Temple and Schur bounds for Cu₅ as a strip of 3 edge-sharing triangles

All 5 sites are Cu²⁺ (s = 1/2). H = Σ J Sᵢ·Sⱼ over 7 bonds (model values, cm⁻¹):
J = 60 on 1–3, 2–4, 3–5
J = 30 on 1–2, 2–3, 3–4, 4–5
Bound E(S), the lowest energy of total spin S, and find the ground state's spin.

Bounds are rounded outwards (lower ones down, upper ones up), and the terms of Schur's sum are rounded up. Errors and differences come from the printed numbers.

With S(…) summing spins, H is H₀ = 60 S(1,5)·S₃ + 60 S₂·S₄ + 30 S(1,3,5)·S(2,4) plus V = −30 S₁·S₄ − 30 S₂·S₅. If S(1,5), S(1,3,5) and S(2,4) have spins a, b and c, H₀ has Kambe's levels ε = −30 a(a+1) + 15 b(b+1) + 15 c(c+1) + 15 S(S+1) − 67.5. Piece by piece,
  −30 S₁·S₄ ≥ −30×(1/2)×(1/2) = −7.5
  −30 S₂·S₅ ≥ −30×(1/2)×(1/2) = −7.5
So V ≥ −7.5 − 7.5 = −15.

By Weyl, a sector's nth level is at least its nth ε − 15; ρ is this bound for n = 2. Its first Kambe state has ⟨H⟩ = η ≥ E, where each bond of V adds J × projection factors × the dot product of the groups it joins. V's squared elements w to other states follow from 6j symbols, and only nonzero ones are listed. Temple gives E ≥ η − Σw/(ρ − η) if η < ρ. The Schur complement gives E ≥ L if L < ρ and Σ w/(ε − 15 − L) ≤ η − L.

S = 1/2, 5 multiplets: (a, b, c) = (1, 1/2, 0) at ε = −105, (1, 1/2, 1) at −75, (0, 1/2, 0) at −45, (1, 3/2, 1) at −30, …
  η = −105 + 0 + 0 = −105, and ρ = −90.
  To (0, 1/2, 1) at −15: w = (−30 − 30)²×1/16 = 225
  Temple: E ≥ −105 − 225/15 ≥ −120.00.
  Schur: L = −107.89 works, as 225/77.89 ≤ 2.8887 ≤ 2.89.

S = 3/2, 4 multiplets: (a, b, c) = (1, 1/2, 1) at ε = −30, (1, 3/2, 0) at −15, (1, 3/2, 1) at 15, (0, 1/2, 1) at 30.
  η = −30 − 30×(2/3)×(1/2)×(1/2) − 30×(1/2)×(2/3)×(1/2) = −40, and ρ = −30.
  To (1, 3/2, 1) at 15: w = (−30 − 30)²×5/144 = 125
  Temple: E ≥ −40 − 125/10 ≥ −52.50, worse than Weyl's −45.
  Schur: L = −42.92 works, as 125/42.92 ≤ 2.913 ≤ 2.92.

Diagonalization certifies −107.435 ≤ E(1/2) ≤ −107.434. Errors from that upper end, relative to η − E ≈ −105 + 107.434 = 2.434, with Schur and Ritz keeping the lowest Kambe states exactly:
  Weyl: ≥ −120 (516%)
  Temple: ≥ −120.00 (516%)
  1 to 4 states: ≥ −107.89 (19%), ≤ −105 (100%)
Second-order perturbation theory, −105 − 225/90 ≈ −107.500, is too low by 2.7% of η − E.

For other spins Weyl gives E(5/2) ≥ 75 from (1, 3/2, 1). So S = 1/2 is lowest, by between −42.92 + 107.434 = 64.514 and −40 + 107.435 = 67.435 cm⁻¹.